Is there a gap in a qutrit chain with the move 20 ↔ 21?

Each site of an infinite chain has the states |0⟩, |1⟩, |2⟩, and H = Σhᵢ, where hᵢ acts on 2 consecutive sites as P₁ + P₂, with orthogonal projectors on
P₁: 3|20⟩ − |21⟩
P₂: the span of |01⟩, |10⟩, |11⟩
Bound Δ, the infimum of the positive spectrum over all finite defects and domain walls between zero-energy states.

All bounds are rounded outwards (lower ones down, upper ones up). The percentage width comes from the printed bounds.

The moves conserve the count N(2). Up to period 3, the repeating patterns on which no term acts are 0 and 2.

Upper bounds. H maps a finite defect in such patterns only to other shapes and positions of it, and any positive level among these is at least Δ. A search of thousands of defects for low levels gave these examples:
- …000 12 000… and …000 121 000… form a closed class, which stays in place. On it 10H = [[19,−3], [−3,21]]. Here the lowest level is (20 − √10)/10 ≤ 1.684.
- …000 1 222… cannot move. On it H = 1.
- …222 000… and …222 1 000… form a closed class, which stays in place. On it 10H = [[9,−3], [−3,11]]. Here the lowest level is (10 − √10)/10 ≤ 0.683773.

On 3 sites, h₁+h₂ splits the strings on which it acts into connected classes:
001 (and 4 more with this spectrum): 1
010 (and 4 more with this spectrum): 2
020 021 (and 3 more with this spectrum): [[9,−3], [−3,1]]/10, eigenvalues 0, 1
200 210: [[9,−3], [−3,11]]/10, characteristic polynomial 10x² − 20x + 9, eigenvalues (10 − √10)/10, (10 + √10)/10
201 211: [[19,−3], [−3,11]]/10, eigenvalues 1, 2

A short certificate, checked exactly, is M = {h₁,h₂} + ΣᵢΣ_P aᵢ(P) Pᵢ ≥ 0, where h = ΣP:
projector | a₁, a₂ | 1 − Σa
P₁ | 0.32, 0.01 | 0.67
P₂ | 0.01, 0.32 | 0.67
The anticommutators have total weight 1 at distance 1, as in H², and farther terms commute and have products ≥ 0. So the translates of M add up to at most H² − 0.67H, and Δ ≥ 0.67. On each class of connected states on which a term acts, M is
001: 8/25
010 (and 4 more with this spectrum): 233/100
012 (and 3 more with this spectrum): 1/100
020 021 (and 2 more with this spectrum): [[9,−3], [−3,1]]/1000, eigenvalues 0, 1/100
200 210: [[72,−99], [−99,138]]/250, characteristic polynomial 12500x² − 10500x + 27, eigenvalues 0.00258, 0.837
201 211: [[301,−87], [−87,69]]/125, eigenvalues 8/25, 66/25
202 212: [[36,−12], [−12,4]]/125, eigenvalues 0, 8/25

Lower bounds. Let εₘ be the least nonzero level of m consecutive terms with open ends. Terms more than 1 apart commute, so their products are ≥ 0, and ‖h‖ ≤ 1. Squaring the block and adding its translates, as Knabe did, then gives Δ ≥ (mεₘ − 1)/(m − 1). Gosset and Mozgunov's weights j(m + 1 − j) on the terms give (28/27)(ε₆ − 3/28) at m = 6. More flexibly, a semidefinite program makes Σᵢⱼhᵢhⱼ/(m − |i − j|) − γΣhᵢ/m + Y⊗1 − 1⊗Y ≥ 0 on the block, where Y acts on the excited states of m − 1 terms, within each class of strings that they connect. Over all translates Y cancels and only distant products are missing, so H² ≥ γH and Δ ≥ γ.
m | largest matrix | εₘ ≥ | in the class of | Knabe | Gosset–Mozgunov | unknowns in Y | γ | seconds
2 | 2 | 0.6837 | 200 | 0.3674 | 0.3674 | 4 | 0.683772 | 0.03
3 | 4 | 0.6837 | 0200 | 0.525 | 0.532 | – | not run | 0.01
4 | 4 | 0.6837 | 00200 | 0.578 | 0.575 | – | not run | 0.03
5 | 8 | 0.6837 | 000200 | 0.604 | 0.591 | – | not run | 0.08
6 | 8 | 0.6837 | 0000200 | 0.620 | 0.597 | – | not run | 0.2

What mattered at m = 2. Each version of that inequality is limited by a worst block state (uncertified), whose products at distance 0, 1, … add up to about the best γ, in units of its energy.
version | % of its energy in the leading parts of h | products by distance | γ
Y = 0 | P₁: 50, P₂: 50 | 1.000, −0.633 | 0.3675
full | P₁: 50, P₂: 50 | 1.000, −0.316 | 0.683772

So 0.683772 ≤ Δ ≤ 0.683773, a width of under 0.001% of the upper bound.